A particle on a graph of seven sites and eight bonds with two leads

A particle hops with amplitude −1 along the bonds 1–2, 1–3, 2–4, 3–5, 3–6, 4–7, 5–6, 6–7, and along semi-infinite chains: two at site 1. The graph's sites have energies ε, and the chains' sites 0. Is the bottom of the spectrum, E₀, a bound state below the band edge −2?
  (a) ε = (0, 1, 0, 2, 0, 0, 2)
  (b) ε = (0, 0, 0, 0, 0, 0, 0)
  (c) ε = (1, 0, 0, 1, 0, 0, 0)
  (d) ε = (1, 1, 0, 0, 1, 0, 0)

Bounds are rounded outwards (lower ones down, upper ones up). Percentages come from the rounded numbers as printed.

(a) No hopping is positive, so for any positive ψ, H minus the ratios Hψ/ψ is a sum of squares. The least ratio is therefore a lower bound, even if ψ is not normalizable. Let ψ change by a factor x with each step out along a chain, where the ratio is then −x − 1/x. With x = 6/11 and ψ = (28, 10, 29, 4, 21, 23, 7), Hψ on the graph is
  −10 − 29 − 336/11 = −765/11, 10 − 28 − 4 = −22, −28 − 21 − 23 = −72, 8 − 10 − 7 = −9, −29 − 23 = −52, −29 − 21 − 7 = −57, 14 − 4 − 23 = −13
The least ratio is −765/308 there and −157/66 outside, so E₀ ≥ −765/308 ≥ −2.4838.

For an upper bound, take x = 1/2 and ψ = (8, 3, 9, 1, 7, 7, 2). A chain at site i has the amplitudes ψᵢx, ψᵢx², …, which add ψᵢ²x²/(1 − x²) to the squared norm and −2ψᵢ²x/(1 − x²) to the energy. Over the chains Σψᵢ² = 128, so ⟨H⟩ = [−2(24 + 72 + 3 + 63 + 63 + 2 + 49 + 14) + 9 + 2 + 8 − 128·(4/3)]/[257 + 128·(1/3)] = −2195/899 ≤ −2.4416. As that is below −2, the particle binds.

Hence −2.4838 ≤ E₀ ≤ −2.4416, a gap of 9.6% of the trial state's binding energy (2.4416 − 2 = 0.4416). Numerically (uncertified) E₀ ≈ −2.4465, so the lower bound has 88% of the slack.

(b) With x = 1/2 and ψ = (29, 16, 30, 12, 22, 26, 15), Hψ is
  −16 − 30 − 29 = −75, −29 − 12 = −41, −29 − 22 − 26 = −77, −16 − 15 = −31, −30 − 26 = −56, −30 − 22 − 15 = −67, −12 − 26 = −38
The least ratio is −75/29 there and −5/2 outside, so E₀ ≥ −75/29 ≥ −2.5863.

For an upper bound, take x = 1/2 and ψ = (8, 4, 8, 3, 6, 7, 4). Over the chains Σψᵢ² = 128, so ⟨H⟩ = [−2(32 + 64 + 12 + 48 + 56 + 12 + 42 + 28) − 128·(4/3)]/[254 + 128·(1/3)] = −1138/445 ≤ −2.5573. As that is below −2, the particle binds.

Hence −2.5863 ≤ E₀ ≤ −2.5573, a gap of 5.2% of the trial state's binding energy (2.5573 − 2 = 0.5573). Numerically E₀ ≈ −2.5597, so the lower bound has 92% of the slack.

(c) With x = 4/7 and ψ = (17, 10, 27, 7, 22, 26, 14), Hψ is
  17 − 10 − 27 − 136/7 = −276/7, −17 − 7 = −24, −17 − 22 − 26 = −65, 7 − 10 − 14 = −17, −27 − 26 = −53, −27 − 22 − 14 = −63, −7 − 26 = −33
The least ratio is −17/7 there and −65/28 outside, so E₀ ≥ −17/7 ≥ −2.4286.

For an upper bound, take x = 1/2 and ψ = (5, 3, 8, 2, 7, 8, 4). Over the chains Σψᵢ² = 50, so ⟨H⟩ = [−2(15 + 40 + 6 + 56 + 64 + 8 + 56 + 32) + 25 + 4 − 50·(4/3)]/[231 + 50·(1/3)] = −1775/743 ≤ −2.3889. As that is below −2, the particle binds.

Hence −2.4286 ≤ E₀ ≤ −2.3889, a gap of 10% of the trial state's binding energy (2.3889 − 2 = 0.3889). Numerically E₀ ≈ −2.3921, so the lower bound has 92% of the slack.

(d) With x = 3/5 and ψ = (17, 9, 26, 12, 16, 26, 17), Hψ is
  17 − 9 − 26 − 102/5 = −192/5, 9 − 17 − 12 = −20, −17 − 16 − 26 = −59, −9 − 17 = −26, 16 − 26 − 26 = −36, −26 − 16 − 17 = −59, −12 − 26 = −38
The least ratio is −59/26 there and −34/15 outside, so E₀ ≥ −59/26 ≥ −2.2693.

For an upper bound, take x = 3/5 and ψ = (6, 3, 9, 4, 6, 9, 6). Over the chains Σψᵢ² = 72, so ⟨H⟩ = [−2(18 + 54 + 12 + 54 + 81 + 24 + 54 + 54) + 36 + 9 + 36 − 72·(15/8)]/[295 + 72·(9/16)] = −1512/671 ≤ −2.2533. As that is below −2, the particle binds.

Hence −2.2693 ≤ E₀ ≤ −2.2533, a gap of 6.3% of the trial state's binding energy (2.2533 − 2 = 0.2533). Numerically E₀ ≈ −2.2561, so the lower bound has 83% of the slack.